The best order of 7 unequal ions in a linear harmonic trap

7 classical particles move on the x axis: 4 of kind A (charge q = 1, trap energy 0.5x²), 2 of kind B (charge q = 2, trap energy x²) and 1 of kind C (charge q = 4, trap energy 2x²). A pair at distance r adds qq′/r. Find the order in the ground state, and enclose its energy E₀.

Bounds, including the cost of other orders, are rounded outwards (lower ones down, upper ones up), and the closest rival's energy down and its slack up. Percentages come from the printed bounds.

Clusters first. Write each trap energy as kx²/2. The k total 12, so Lagrange's identity bounds the trap energy below by Σ_pairs kk′r²/24, and each pair can be minimized alone.
pair | number | energy | best r | minimum
AA | 6 | (1/24)r² + 1/r | 2.289 | 0.6552
AB | 8 | (1/12)r² + 2/r | 2.289 | 1.3104
AC | 4 | (1/6)r² + 4/r | 2.289 | 2.6207
BB | 1 | (1/6)r² + 4/r | 2.289 | 2.6207
BC | 2 | (1/3)r² + 8/r | 2.289 | 5.2415
So E₀ ≥ 38.00. The sum of a triple's three such pair energies has the minimum (certified as below) AAA 2.193 (×4), ABA 3.572 (×12), ACA 6.247 (×6), ABB 5.759 (×4), ACB 9.816 (×8), BCB 14.287 (×1). Each pair lies in 5 triples, and dividing the total by 5 gives E₀ ≥ 40.99. The 35 clusters of 4, divided by 10, give 43.77. The 21 clusters of 5, divided by 10, give 45.92.

In a fixed order each pair energy is convex in x′ − x, so it lies above its tangent at trial positions, a constant force qq′/r². The particles then decouple. With G the net force on one from the others, minimizing kx²/2 − Gx gives E ≥ E_trial − Σ (kx − G)²/(2k) for that whole order. Take AABCBAA at −2.94, −2.15, −1.27, 0, 1.27, 2.15, 2.94. For each later particle, a row gives the distance, the pair energy and the force on that particle.
A₁ | 0.79, 1.26582, 1.602 | 1.67, 1.1976, 0.717 | 2.94, 1.36054, 0.463 | 4.21, 0.47506, 0.113 | 5.09, 0.19646, 0.039 | 5.88, 0.17007, 0.029
A₂ | 0.88, 2.27273, 2.583 | 2.15, 1.86047, 0.865 | 3.42, 0.5848, 0.171 | 4.3, 0.23256, 0.054 | 5.09, 0.19646, 0.039
B₃ | 1.27, 6.29921, 4.96 | 2.54, 1.5748, 0.62 | 3.42, 0.5848, 0.171 | 4.21, 0.47506, 0.113
C₄ | 1.27, 6.29921, 4.96 | 2.15, 1.86047, 0.865 | 2.94, 1.36054, 0.463
B₅ | 0.88, 2.27273, 2.583 | 1.67, 1.1976, 0.717
A₆ | 0.79, 1.26582, 1.602
particle | G | kx | slack
A₁ | −2.963 | −2.94 | 0.000265
A₂ | −2.11 | −2.15 | 0.000800
B₃ | −2.564 | −2.54 | 0.000144
C₄ | 0 | 0 | 0
B₅ | 2.564 | 2.54 | 0.000144
A₆ | 2.11 | 2.15 | 0.000800
A₇ | 2.963 | 2.94 | 0.000265
The rows' pair energies sum to 4.66555 + 5.14702 + 8.93387 + 9.52022 + 3.47033 + 1.26582, and the trap adds 16.49190. The minimum for AABCBAA is therefore in [49.4922, 49.4948].

trial for AABCBAA | lower | upper | gap/E₀
equal spacing 1 from −3, matched to the equilibrium | 38 | 51 | 26%
equilibrium rounded to 0.1 | 48.73 | 49.56 | 1.7%
equilibrium rounded to 0.01 | 49.4922 | 49.4948 | 0.0053%
equilibrium rounded to 0.001 | 49.494537 | 49.494562 | 5.1×10⁻⁵%
Measured from the final upper bound, the cluster bounds leave 23%, 17%, 12% and 7.2%.

The closest rival, AABCABA, taken at −2.95, −2.15, −1.28, −0.01, 1.04, 1.88, 2.89, has the unbalanced forces 0.03, −0.064, 0.072, −0.007, −0.006, −0.037, 0.022, so it can't go below its energy less its slack, 49.602 − 0.005 = 49.597. Certifying all 54 orders (up to reflection) at their equilibria, in interval arithmetic, took 0.1 s. The table has the lowest 14 and the highest two.
rank | order | spacings | E, at least
1 | AABCBAA | 0.79, 0.88, 1.27, 1.27, 0.88, 0.79 | 49.494558
2 | AABCABA | 0.79, 0.88, 1.27, 1.05, 0.84, 1.01 | 49.602
3 | AAACBBA | 0.78, 0.69, 1.07, 1.25, 1.03, 1.02 | 49.612
4 | AABBCAA | 0.79, 0.86, 0.98, 1.24, 1.17, 0.82 | 49.666
5 | AAABCBA | 0.77, 0.66, 0.80, 1.24, 1.34, 1.04 | 49.690
6 | AABACBA | 0.79, 0.86, 0.79, 1.02, 1.33, 1.04 | 49.709
7 | ABACABA | 1.01, 0.84, 1.05, 1.05, 0.84, 1.01 | 49.711
8 | AACBABA | 0.82, 1.17, 1.23, 0.78, 0.81, 1.00 | 49.821
9 | AACABBA | 0.82, 1.16, 1.02, 0.78, 1.01, 1.01 | 49.825
10 | ABAACBA | 1.00, 0.80, 0.61, 1.01, 1.33, 1.03 | 49.889
11 | AAACBAB | 0.78, 0.69, 1.07, 1.24, 0.82, 0.89 | 49.912
12 | AABCAAB | 0.79, 0.87, 1.26, 1.03, 0.64, 0.88 | 49.926
13 | AAABCAB | 0.77, 0.66, 0.80, 1.23, 1.10, 0.92 | 49.945
14 | AABACAB | 0.79, 0.86, 0.79, 1.02, 1.09, 0.92 | 49.965
53 | BAAAABC | 0.85, 0.59, 0.56, 0.56, 0.73, 1.27 | 51.81
54 | BBAAAAC | 1.08, 0.74, 0.56, 0.55, 0.57, 1.03 | 51.90
The first equilibrium's energy is at most 49.494559. So 49.494558 ≤ E₀ ≤ 49.494559, and the ground state is AABCBAA. Any inequivalent order costs at least 0.10 more, about 0.20% of E₀.